33 particles with the Coulomb repulsion 1/r in a periodic 2D cell

33 identical classical particles lie in a periodic cell of area 33, which is a 1 : √3 rectangle. They and their images interact by v(r) = 1/r, in a uniform neutralizing background. Enclose e₀, the least value of the energy per particle e.

Bounds, including those on the frustration, are rounded outwards (lower ones down, upper ones up) after allowing for numerical error, which can move even a round value. Gaps come from the printed bounds.

The edges are 4.365, 7.56, and the wave exp(2πik·x) with indices (n₁ n₂) has k² = q/57.158, where q = 3n₁² + n₂². Take Ewald's split v = s + w with s = erfc(√π r)/r, and let a hat denote the Fourier transform. Then e = b + ½ Σ s(r) + ½ Σ m ŵ(k). The first sum is over a particle's partners and images, averaged over particles, and the second over k ≠ 0, with m = |Σ exp(2πik·x)|²/1089. The constant is b = [−ŝ(0) − w(0)]/2 = −2. Both sums are nonnegative, so e₀ ≥ −2.0001.

A Bravais lattice fits if its reciprocal basis has integer indices with determinant ±33. The best found are:
basis | q | first three r (partners) | ½ Σ s | ½ Σ m ŵ | e, at most
(2 −7) (3 6) | 61, 63 | 1.033 (2), 1.05 (2), 1.153 (2) | 0.020744 | 0.020744 | −1.95851
(4 3) (3 −6) | 57, 63 | 0.999 (2), 1.05 (2), 1.212 (2) | 0.022402 | 0.022402 | −1.95519
(1 7) (4 −5) | 52, 73 | 0.954 (2), 1.13 (2), 1.176 (2) | 0.02445 | 0.02445 | −1.95110
(3 5) (3 −6) | 52, 63 | 0.954 (2), 1.05 (2), 1.381 (2) | 0.0263 | 0.0263 | −1.9474
None of 304 numerical descents beats the first.

Following Delsarte and Yudin, move a function g(x) = Σ g_k cos(2πk·x)/33 from the first sum to the second. Both stay nonnegative if g lies below s summed over images and g_k ≥ −ŵ(k), and the bound rises by [g₀ − g(0)]/2. Linear programs find g, and Taylor bounds on boxes prove the inequality. Gaps are relative to the 0.0415 between b and the upper bound. Unused waves have g_k = 0, so their ½ Σ m ŵ is dropped, which is listed for the best trial on the same scale. The relaxed (dual) optimum can give an unused wave an impossible m ≤ −0.002, and the first with k² < 5.5 is named.
q up to | waves | lower bound | gap | dropped | violated | seconds
19 | 36 | −1.9963 | 91% | 50% | m(2 3) = −0.80 | 0.3
37 | 70 | −1.9840 | 61% | 50% | m(1 6) = −0.27 | 0.4
64 | 120 | −1.9736 | 36% | 8.1% | m(1 9) = −0.049 | 0.6
127 | 234 | −1.96025 | 4.2% | under 0.1% | m(4 9) = −0.094 | 0.6
192 | 342 | −1.95989 | 3.3% | under 0.1% | m(0 14) = −0.053 | 1.3
283 | 514 | −1.95987 | 3.3% | under 0.1% | m(7 12) = −0.016 | 2.3
So −1.95987 ≤ e₀ ≤ −1.95851.

Some waves of the best certificate, with m averaged over those related by symmetry (uncertified; 0 means zero within the solvers' tolerance):
indices | number | q | k | ŵ | ŵ + g_k | m, relaxed | m, trial
(0 1) | 2 | 1 | 0.132 | 5.60 | 5.66 | 0 | 0
(1 0) | 2 | 3 | 0.229 | 2.47 | 2.53 | 0 | 0
(0 2) | 2 | 4 | 0.265 | 1.92 | 1.97 | 0 | 0
(2 6) | 4 | 48 | 0.916 | 0.0236 | 0.00804 | 0 | 0
(0 7) | 2 | 49 | 0.926 | 0.0219 | 0.00904 | 0 | 0
(4 1) | 4 | 49 | 0.926 | 0.0219 | 0.00566 | 0 | 0
(1 7) | 4 | 52 | 0.954 | 0.0176 | 0.00524 | 0 | 0
(3 5) | 4 | 52 | 0.954 | 0.0176 | 0.00440 | 0 | 0
(4 2) | 4 | 52 | 0.954 | 0.0176 | 0.0033 | 0 | 0
(4 3) | 4 | 57 | 0.999 | 0.0123 | 0.0011 | 0 | 0
(2 7) | 4 | 61 | 1.033 | 0.00930 | 0 | 0.027 | 0.50
(3 6) | 4 | 63 | 1.050 | 0.00809 | 0 | 0.042 | 0.50
(0 8) | 2 | 64 | 1.058 | 0.00755 | 0 | 0.62 | 0
(4 4) | 4 | 64 | 1.058 | 0.00755 | 0 | 0.75 | 0
(1 8) | 4 | 67 | 1.083 | 0.00614 | 0 | 0.059 | 0
(4 5) | 4 | 73 | 1.130 | 0.00408 | 0 | 0.15 | 0
(5 0) | 2 | 75 | 1.145 | 0.00357 | 8.8×10⁻⁶ | 0 | 0
(2 8) | 4 | 76 | 1.153 | 0.00334 | 0.00018 | 0 | 0
(3 7) | 4 | 76 | 1.153 | 0.00334 | 0.00010 | 0 | 0
(5 1) | 4 | 76 | 1.153 | 0.00334 | 0 | 0.064 | 0.50
(1 13) | 4 | 172 | 1.735 | 7.91×10⁻⁶ | 0.00060 | 0 | 0.50
Over all waves, and from unrounded values, the trial's ½ Σ (ŵ + g_k) m is 48% of the gap, with 44% from (1 13), and its pairs' s − g is the rest.

The infinite triangular crystal has e = −1.960516. This cell provably frustrates it, by between 0.00064 and 0.0021 per particle.